The Jordan–Wigner solution of an XY model with three-spin terms on a square

Each site has a spin ½ with Pauli matrices X, Y, Z, and a string is a product of these. Enclose the lowest eigenvalue E₀ of
  (a) H = −2X₁X₂ − 2X₂X₃ − 2X₃X₄ − 2X₁X₄ − 3Y₁Y₂ − 3Y₂Y₃ − 3Y₃Y₄ − 3Y₁Y₄ + X₁Z₂X₃ + X₂Z₃X₄ + X₁X₃Z₄ + Z₁X₂X₄
  (b) H = −3X₁X₂ − 3X₂X₃ − 2X₃X₄ − 2X₁X₄ − Y₁Y₂ − Y₂Y₃ − Y₃Y₄ − Y₁Y₄ + X₁Z₂X₃ + X₂Z₃X₄ + X₁X₃Z₄ + Z₁X₂X₄

Bounds, including intermediate ones, are rounded outwards (lower ones down, upper ones up). Percentages come from the rounded numbers as printed.

(a) Let aⱼ = Z₁⋯Zⱼ₋₁Xⱼ and bⱼ = Z₁⋯Zⱼ₋₁Yⱼ, which all anticommute and square to 1. The parity Π = Z₁Z₂Z₃Z₄ commutes with H. Then X₁X₂ = ia₂b₁, X₂X₃ = ia₃b₂, X₃X₄ = ia₄b₃, X₁X₄ = −ia₁b₄Π, Y₁Y₂ = ia₁b₂, Y₂Y₃ = ia₂b₃, Y₃Y₄ = ia₃b₄, Y₁Y₄ = −ia₄b₁Π, X₁Z₂X₃ = ia₃b₁, X₂Z₃X₄ = ia₄b₂, X₁X₃Z₄ = −ia₁b₃Π, Z₁X₂X₄ = −ia₂b₄Π. So H = Σ Mⱼₖ iaⱼbₖ in each sector. Rotating the a's and the b's separately makes M diagonal, so the levels are Σ ±ε over its singular values ε. The level −Σε has Π = sign det M, and each change of a sign flips Π.

For Π = 1, M = [[0, −3, −1, 2], [−2, 0, −3, −1], [1, −2, 0, −3], [3, 1, −2, 0]] and MMᵀ = [[14, 1, 0, −1], [1, 14, 1, 0], [0, 1, 14, 1], [−1, 0, 1, 14]], with characteristic polynomial x⁴ − 56x³ + 1172x² − 10864x + 37636 = (x² − 28x + 194)². Its roots x = ε² give
  ε² = 14 − √2, so 3.547 < ε < 3.548, twice
  ε² = 14 + √2, so 3.926 < ε < 3.927, twice
As det M = 194, no mode need be excited. The lowest level is at least −3.548 − 3.548 − 3.927 − 3.927 = −14.95 and at most −14.946.

For Π = −1, M = [[0, −3, 1, −2], [−2, 0, −3, 1], [1, −2, 0, −3], [−3, 1, −2, 0]] and MMᵀ = [[14, −5, 12, −5], [−5, 14, −5, 12], [12, −5, 14, −5], [−5, 12, −5, 14]], with characteristic polynomial x⁴ − 56x³ + 788x² − 2512x + 2304 = (x − 36)(x − 16)(x − 2)². Its roots x = ε² give
  ε² = 36, so ε = 6
  ε² = 16, so ε = 4
  ε² = 2, so ε = √2, twice
As det M = −48, no mode need be excited. The lowest level is −√2 − √2 − 4 − 6 = −10 − 2√2 ≈ −12.8284.

So −14.950 ≤ E₀ ≤ −14.946, and the ground state has Π = 1. The term-by-term bound, −24, is 61% deeper than this lower bound.

(b) For Π = 1, M = [[0, −1, −1, 2], [−3, 0, −1, −1], [1, −3, 0, −1], [1, 1, −2, 0]] and MMᵀ = [[6, −1, 1, 1], [−1, 11, −2, −1], [1, −2, 11, −2], [1, −1, −2, 6]], with characteristic polynomial x⁴ − 34x³ + 409x² − 2049x + 3600. Its roots x = ε² give
  2.05 < ε < 2.06, where it goes from about 0.85 to −3.8
  2.51 < ε < 2.52, where it goes from about −1.8 to 1.1
  3.18 < ε < 3.19, where it goes from about 2.1 to −2.5
  3.64 < ε < 3.65, where it goes from about −13 to 1.2
As det M = 60, no mode need be excited. The lowest level is at least −2.06 − 2.52 − 3.19 − 3.65 = −11.42 and at most −11.380.

For Π = −1, M = [[0, −1, 1, −2], [−3, 0, −1, 1], [1, −3, 0, −1], [−1, 1, −2, 0]] and MMᵀ = [[6, −3, 5, −3], [−3, 11, −4, 5], [5, −4, 11, −4], [−3, 5, −4, 6]], with characteristic polynomial x⁴ − 34x³ + 321x² − 1069x + 1156. Its roots x = ε² give
  1.56 < ε < 1.57, where it goes from about 0.62 to −0.94
  1.72 < ε < 1.73, where it goes from about −0.83 to 0.67
  2.74 < ε < 2.75, where it goes from about 13 to −4.4
  4.58 < ε < 4.59, where it goes from about −230 to 184
As det M = −34, no mode need be excited. The lowest level is at least −1.57 − 1.73 − 2.75 − 4.59 = −10.64 and at most −10.600.

So −11.420 ≤ E₀ ≤ −11.380, and the ground state has Π = 1. The term-by-term bound, −18, is 58% deeper than this lower bound.